The Hartree–Fock weight in GeH₃⁻, from energy moments

GeH₃⁻ has three equal bonds from Ge, spaced evenly about the z axis at the polar angle ∠HGez, one of them in the yz plane. It has Ge–H = 1.63 Å and ∠HGez = 56°. Ĥ is the Coulomb Hamiltonian of 8 electrons (28 more are frozen) in 7 orbitals: 7a₁² 5e⁴ 8a₁² of Hartree–Fock (RHF) in aug-cc-pVDZ, and the 3 virtual combinations closest to the STO-3G space. Its rounded integrals define a finite-basis problem, not the continuum one. Energies are in mEh, with totals counted from E(RHF) = −2077.050 Eh. The Fock levels are 7a₁ −461 (61% on Ge), 5e −205 (65% on H), 8a₁ −82 (83% on Ge), 6e 573 (66% on Ge) and 9a₁ 721 (55% on Ge). Percentages are uncertified weights of orbitals on sets of like atoms and, below, of vectors in excitations i → a of the RHF determinant (only the largest are listed).

ψ is the lowest of 260 ¹A′ states (in Cs), with energy E₀. Bound w = |⟨Φ|ψ⟩|², for the RHF determinant Φ, from its Lanczos coefficients a_k (diagonal) and b_k, which encode its energy moments, and a sharp floor under the second level. Bounds are rounded outwards. Widths are taken from the printed bounds; other table entries, intermediate steps and diagnostics use unrounded values.

As exceptions, (V/D)², the share of the variance and the share of the slack come from the printed numbers.

The second ¹A′ level (87% 8a₁ → 6e), rounded down, is β = 367. A verified Cholesky factorization of Ĥ − β plus a rank-one term proves that only ψ lies below it (this step needs the whole matrix, and is not timed below). So w is Φ's whole weight below 367. These are the heaviest excitations in ψ, each with the norm V and mean energy D of its part of ĤΦ, and the first-order weight (V/D)² (all uncertified):
excitation | coupling V | energy D | (V/D)² | weight in ψ
5e² → 6e² | 110 | 1067 | 0.011 | 0.011
7a₁ 5e → 6e 9a₁ | 80 | 1464 | 0.0030 | 0.0043
5e 8a₁ → 6e 9a₁ | 64 | 1053 | 0.0037 | 0.0043
5e² → 6e 9a₁ | 66 | 1175 | 0.0032 | 0.0037
8a₁² → 6e² | 58 | 885 | 0.0043 | 0.0037

Their V² make up 67% of the variance, b₁² = 213.14². With a₁ = 0, Cantelli's inequality gives w ≥ 367²/(367² + 213.14²) ≈ 0.747. Next, a₂ = 1166.70, so the Ritz values are 583.35 ∓ √(583.35² + 213.14²) = −37.72 and 1204.42. As E₀ is below the first, averaging (Ĥ − 1204.42)² in Φ gives w ≤ (213.14² + 1204.42²)/1242.14² ≈ 0.970 (Gauss). For the other side, the pivots of the Lanczos matrix minus β start from d₁ = −367, with d₂ = 1166.70 − 367 + 213.14²/367 = 923.5. Closing the chain with a* = β + b₂²/d₂ = 367 + 372.30²/923.5 = 517.1 makes β an eigenvalue, with the levels −46.9, 367 and 1363.7 (Gauss–Radau) and the lowest eigenvector (1, −0.2202, 0.1454). No spectrum with these moments has less weight below β (Chebyshev–Markov–Stieltjes), so w ≥ 1/(1 + 0.2202² + 0.1454²) ≈ 0.934.

Repeating this for 7 steps (0.7 ms to find a_k and b_k), the lowest levels also enclose E₀ (Lehmann, Ritz). The last column uses the uncertified w = 0.96319:
k | a_k | b_k | d_k | a* | E₀ ≥ | E₀ ≤ | w ≥ | w ≤ | width/(1 − w)
1 | 0 | 213 | −367 | 243 | −123.8 | 0 | 0.747 | 1 | 6.9
2 | 1167 | 372 | 923 | 517 | −47.0 | −37.7 | 0.934 | 0.970 | 0.98
3 | 1889 | 644 | 1372 | 669 | −41.2 | −40.0 | 0.9593 | 0.9648 | 0.15
4 | 1940 | 868 | 1271 | 959 | −40.56 | −40.33 | 0.9623 | 0.9638 | 0.041
5 | 2248 | 970 | 1289 | 1097 | −40.456 | −40.399 | 0.96298 | 0.96340 | 0.011
6 | 2050 | 852 | 953 | 1128 | −40.436 | −40.421 | 0.96313 | 0.96326 | 0.0035
7 | 1879 | 724 | 751 | 1066 | −40.4320 | −40.4285 | 0.963166 | 0.963202 | 0.00098

At k = 3, 71% of the slack is in the lower bound, whose spectrum puts 0.0095 at 367. The true second level has no weight, and the heaviest excited levels have 0.0046 at 880 (52% 5e 8a₁ → 6e²), 0.0077 at 1033 (27% 5e 8a₁ → 6e 9a₁) and 0.0060 at 1241 (35% 7a₁ 5e → 6e 9a₁), uncertified. Lowering β to 163 or 41 would leave w ≥ 0.948 or 0.887. Knowing E₀ = −40.43 would give Eckart's w ≥ 367/407.43 ≈ 0.900, and Gordon's w ≤ 1/(1 + (40.43/213.14)²) ≈ 0.966, and then [0.9590, 0.9636] at k = 2, [0.96269, 0.96330] at k = 3 and [0.96308, 0.96322] at k = 4.

Varying Ge–H, with new orbitals each time:
Ge–H | b₁ | a₂ | b₂ | β | w ≥ (Cantelli) | w at k = 2 | w later | heaviest excitation
1.40 Å | 211 | 1433 | 429 | 441 | 0.813 | [0.956, 0.980] | [0.9726, 0.9764] at k = 3 | 0.90% 5e² → 6e²
1.63 Å | 213 | 1167 | 372 | 367 | 0.747 | [0.934, 0.970] | [0.9623, 0.9638] at k = 4 | 1.1% 5e² → 6e²
1.90 Å | 215 | 951 | 360 | 286 | 0.638 | [0.890, 0.956] | [0.9405, 0.9440] at k = 4 | 1.6% 5e² → 6e²
2.20 Å | 216 | 801 | 365 | 206 | 0.476 | [0.814, 0.941] | [0.9116, 0.9147] at k = 5 | 2.2% 5e² → 6e²
2.60 Å | 217 | 689 | 379 | 118 | 0.228 | [0.652, 0.924] | [0.8646, 0.8689] at k = 6 | 3.7% 5e 8a₁ → 6e 9a₁

So w falls at each step from 1.40 Å to 2.60 Å.